Density-matrix bounds for H₂SiN⁻ as the Si–N bond stretches, (8e, 8o)

The model geometry is planar C2v, with these bond lengths in Å: Si–N 1.60; each Si–H 1.54. Angle: H1–Si–H2 101°. From there Si–N is set to r = 1.4, 1.6, 1.9, 2.3, 2.7, 3.2 and 4 Å, the pieces moving rigidly. At each point H is the Coulomb Hamiltonian of 8 electrons in the 8 natural orbitals of a ¹A₁ CASSCF/cc-pVDZ solution, with 8 inner orbitals (5 a₁, 1 b₁, 2 b₂) kept full. This finite model is defined by its integrals in double precision, and its lower bounds say nothing about the continuum.

Orbitals at 1.6 Å (C2v labels; main atomic weights):
1 (a₁): σ(Si–H); H 1s 44%, Si 3s 43%
2 (b₂): σ(Si–H); H 1s 71%, Si 3p 23%
3 (a₁): σ(Si–N); N 2p 63%, Si 3p 20%
4 (b₁): π(Si–N); Si 3p 52%, N 2p 47%
5 (b₁): π*(Si–N); N 2p 51%, Si 3p 48%
6 (a₁): σ*(Si–N, Si–H); Si 3s 48%, H 1s 24%
7 (a₁): σ*(Si–N, Si–H); Si 3p 49%, H 1s 22%, non-valence 15%
8 (b₂): σ*(Si–H); Si 3p 47%, H 1s 28%, non-valence 16%

E(r) is H's lowest singlet eigenvalue, in millihartree (mEh) from −344.423 hartree. The correlation energy will mean its depth below the restricted Hartree–Fock solution of H that is reached from Φ, the closed-shell determinant of these orbitals with most weight in that state. How do the lower bounds hold up along this path, and do MP2 or coupled cluster fall below them?

Energy bounds are rounded outwards (lower ones down, upper ones up), and MP2, CCSD and CCSD(T) energies towards E. The bounds' gaps, and the percentages that follow, come from the printed numbers.

⟨H⟩ is linear in the one- and two-electron density matrices (the moments), so its minimum under conditions that every state obeys is a lower bound, here certified in interval arithmetic. The minimizing moments are called the optimum. With annihilators a, occupations n = a†a and their total N, ⟨B†B⟩ ≥ 0 for any linear combination B of monomials aa (D), a†a† (Q) or a†a (G). For aaa (T1) or a†aa (T2), the three-electron terms cancel in ⟨B†B + BB†⟩ ≥ 0. The moments are spin-invariant, and obey the sum rules ⟨X(N − 8)⟩ = ⟨XS_z⟩ = 0 for X = 1 or a†a.

Full CI gives the trial state Ψ (¹A₁), which is numerically exact, so the gaps below are the lower bounds' own slack.
r | natural occupations | weight of Φ | correlation energy | E ≤
1.4 Å | 1.99 1.97 1.97 1.93 0.07 0.04 0.01 0.01 | 0.93 | 83.7 | −40.370
1.6 Å | 1.98 1.97 1.96 1.89 0.11 0.05 0.02 0.01 | 0.91 | 97.7 | −98.139
1.9 Å | 1.98 1.97 1.92 1.80 0.20 0.09 0.02 0.02 | 0.85 | 125 | −70.566
2.3 Å | 1.98 1.97 1.85 1.60 0.40 0.16 0.02 0.02 | 0.72 | 168 | −6.188
2.7 Å | 1.98 1.97 1.80 1.38 0.62 0.21 0.02 0.02 | 0.60 | 175 | 39.52
3.2 Å | 1.98 1.97 1.76 1.20 0.80 0.24 0.02 0.02 | 0.50 | 166 | 74.69
4 Å | 1.98 1.97 1.44 1.05 0.95 0.56 0.03 0.02 | 0.33 | 143 | 105.70

Lower bounds, with each gap as a share of the correlation energy:
r | DQ | DQG | DQG+T1 | DQG+T1+T2
1.4 Å | −227.6 (224%) | −49.49 (11%) | −43.11 (3.3%) | −40.614 (0.29%)
1.6 Å | −332 (239%) | −109.17 (11%) | −101.82 (3.8%) | −98.546 (0.42%)
1.9 Å | −399 (263%) | −85.19 (12%) | −75.96 (4.3%) | −71.487 (0.74%)
2.3 Å | −451 (265%) | −24.80 (11%) | −13.45 (4.3%) | −8.004 (1.1%)
2.7 Å | −479 (296%) | 18.1 (12%) | 30.63 (5.1%) | 36.99 (1.4%)
3.2 Å | −496 (344%) | 49.7 (15%) | 63.51 (6.7%) | 71.21 (2.1%)
4 Å | −578 (478%) | 70.7 (24%) | 84.5 (15%) | 89.23 (12%)
mean seconds | 0.09 | 0.2 | 0.4 | 2.3

Next is the DQG optimum, uncertified. An eigenvalue is the least value of a condition's mean square over B with coefficients of norm 1 (– if above −10⁻⁵). At 4 Å another singlet is so close that the optimum may resemble a mixture of states.
r | DQG gap | largest difference from Ψ's occupations | T1 eigenvalue | T2 eigenvalue | gap closed by T1
1.4 Å | 9.12 | 0.0096 | −0.0084 | −0.016 | 70%
1.6 Å | 11.031 | 0.013 | −0.011 | −0.020 | 67%
1.9 Å | 14.624 | 0.015 | −0.016 | −0.025 | 63%
2.3 Å | 18.612 | 0.026 | −0.026 | −0.041 | 61%
2.7 Å | 21.42 | 0.075 | −0.040 | −0.060 | 58%
3.2 Å | 24.99 | 0.098 | −0.053 | −0.073 | 55%
4 Å | 35.0 | 0.11 | −0.073 | −0.11 | 39%

At 1.6 Å, Ψ has the leading weights |22220000⟩ 0.906, |22202000⟩ 0.042, |22111100⟩ 0.015 (digits are occupations of that point's natural orbitals, in order). The DQG optimum violates T1, for example on orbitals 2 [σ(Si–H)], 4 [π(Si–N)] and 5 [π*(Si–N)]. Take B₁ = a₄↓a₄↑a₂↑ and B₂ = a₅↓a₅↑a₂↑ (braces are anticommutators).
rounded mean of | Ψ | DQG
{B₁†, B₁} = n₂↑n₄↑n₄↓ + (1−n₂↑)(1−n₄↑)(1−n₄↓) = 1 − n₂↑ − n₄↑ − n₄↓ + n₂↑n₄↑ + n₂↑n₄↓ + n₄↑n₄↓ | 0.921 | 0.932
{B₂†, B₂} = n₂↑n₅↑n₅↓ + (1−n₂↑)(1−n₅↑)(1−n₅↓) | 0.057 | 0.040
{B₁†, B₂} = [n₂↑ + (1−n₂↑)]a†₄↑a†₄↓a₅↓a₅↑ = a†₄↑a†₄↓a₅↓a₅↑ | −0.203 | −0.210
In the last column the cross term's size exceeds the Cauchy–Schwarz limit √(0.932×0.040) = 0.193. For B = B₁ + 4B₂, ⟨B†B + BB†⟩ = 0.932 + 16×0.040 − 8×0.210 = −0.108, against 0.209 in Ψ. Alone, this 2×2 block gives E ≥ −109.15, closing 0.2% of the gap.

That optimum also violates T2, for example on orbitals 2 [σ(Si–H)], 4 [π(Si–N)] and 5 [π*(Si–N)]. Take B₁ = a†₂↓a₅↓a₅↑ and B₂ = a†₂↓a₄↓a₄↑.
rounded mean of | Ψ | DQG
{B₁†, B₁} = (1−n₂↓)n₅↑n₅↓ + n₂↓(1−n₅↑)(1−n₅↓) = n₂↓ − n₂↓n₅↑ − n₂↓n₅↓ + n₅↑n₅↓ | 0.922 | 0.937
{B₂†, B₂} = (1−n₂↓)n₄↑n₄↓ + n₂↓(1−n₄↑)(1−n₄↓) | 0.057 | 0.043
{B₁†, B₂} = [(1−n₂↓) + n₂↓]a†₅↑a†₅↓a₄↓a₄↑ = a†₅↑a†₅↓a₄↓a₄↑ | −0.203 | −0.210
In the last column the cross term's size exceeds the Cauchy–Schwarz limit √(0.937×0.043) = 0.201. For B = B₁ + 4B₂, ⟨B†B + BB†⟩ = 0.937 + 16×0.043 − 8×0.210 = −0.055, against 0.210 in Ψ. Alone, this 2×2 block gains next to nothing.

At 4 Å, where the DQG gap is largest in mEh, Ψ has the leading weights |22220000⟩ 0.326, |22202000⟩ 0.280, |22111100⟩ 0.189. The DQG optimum violates T1, for example on orbitals 3 [σ(Si–N)] and 6 [σ*(Si–N)]. Take B₁ = a₆↑a₃↓a₃↑ and B₂ = a₆↓a₆↑a₃↑.
rounded mean of | Ψ | DQG
{B₁†, B₁} = n₃↑n₃↓n₆↑ + (1−n₃↑)(1−n₃↓)(1−n₆↑) = 1 − n₃↑ − n₃↓ − n₆↑ + n₃↑n₃↓ + n₃↑n₆↑ + n₃↓n₆↑ | 0.003 | 0.008
{B₂†, B₂} = n₃↑n₆↑n₆↓ + (1−n₃↑)(1−n₆↑)(1−n₆↓) | 0.002 | 0.003
{B₁†, B₂} = −[n₃↑n₆↑ − (1−n₃↑)(1−n₆↑)]a†₃↓a₆↓ = (1 − n₃↑ − n₆↑)a†₃↓a₆↓ | −0.002 | −0.024
In the last column the cross term's size exceeds the Cauchy–Schwarz limit √(0.008×0.003) = 0.005. For B = B₁ + B₂, ⟨B†B + BB†⟩ = 0.008 + 0.003 − 2×0.024 = −0.037, against 0.001 in Ψ. Alone, this 2×2 block gives E ≥ 71.0, closing 0.9% of the gap.

That optimum also violates T2, for example on orbitals 3 [σ(Si–N)], 4 [π(Si–N)] and 5 [π*(Si–N)]. Take B₁ = a†₄↓a₄↑a₃↑ and B₂ = a†₃↓a₅↑a₄↑.
rounded mean of | Ψ | DQG
{B₁†, B₁} = n₃↑n₄↑(1−n₄↓) + (1−n₃↑)(1−n₄↑)n₄↓ = n₄↓ + n₃↑n₄↑ − n₃↑n₄↓ − n₄↑n₄↓ | 0.030 | 0.009
{B₂†, B₂} = (1−n₃↓)n₄↑n₅↑ + n₃↓(1−n₄↑)(1−n₅↑) | 0.001 | 0.001
{B₁†, B₂} = −[n₄↑ + (1−n₄↑)]a†₃↑a†₃↓a₅↑a₄↓ = −a†₃↑a†₃↓a₅↑a₄↓ | 0.000 | −0.021
In the last column the cross term's size exceeds the Cauchy–Schwarz limit √(0.009×0.001) = 0.003. For B = B₁ + B₂, ⟨B†B + BB†⟩ = 0.009 + 0.001 − 2×0.021 = −0.032, against 0.031 in Ψ. Alone, this 2×2 block gains next to nothing.

MP2, CCSD (iterated from the CISD amplitudes) and CCSD(T) are floating-point values for the same H, on the restricted Hartree–Fock solution that Φ relaxes to. A value below a lower bound is marked with the first rung that shows it. A – means that the method was not run, the reference being too poor, or did not converge. Unmarked values lie above E.
r | HOMO–LUMO gap (hartree) | MP2 | CCSD | CCSD(T)
1.4 Å | 0.59 | −18.2 | −39.65 | −40.06
1.6 Å | 0.49 | −72.6 | −96.95 | −97.53
1.9 Å | 0.39 | −38.4 | −67.4 | −69.14
2.3 Å | 0.30 | 35.3 | 0.2 | −8.2 < DQG+T1+T2
2.7 Å | 0.24 | 151.1 | 48.4 | 15.5 < DQG
3.2 Å | 0.19 | 189.8 | 88.4 | 43.5 < DQG
4 Å | 0.15 | 215.8 | – | –
CCSD(T) is below this H's exact energy at 2.3 Å, 2.7 Å and 3.2 Å, at 3.2 Å by at least 71.21 − 43.5 = 27.71 mEh (17% of the correlation energy).

One point's lower bound and another's upper bound enclose E(4 Å) − E(1.6 Å), which the trial energies put at 203.839.
conditions | at least | at most | width over that
DQG | 70.7 − (−98.139) = 168.839 | 105.70 − (−109.17) = 214.87 | 23%
DQG+T1 | 84.5 − (−98.139) = 182.639 | 105.70 − (−101.82) = 207.52 | 12%
DQG+T1+T2 | 89.23 − (−98.139) = 187.369 | 105.70 − (−98.546) = 204.246 | 8.3%
DQG proves that 1.6 Å is the lowest of these points in this orbital space, whereas DQ cannot rule out 1.4 Å, 1.9 Å, 2.3 Å, 2.7 Å, 3.2 Å or 4 Å.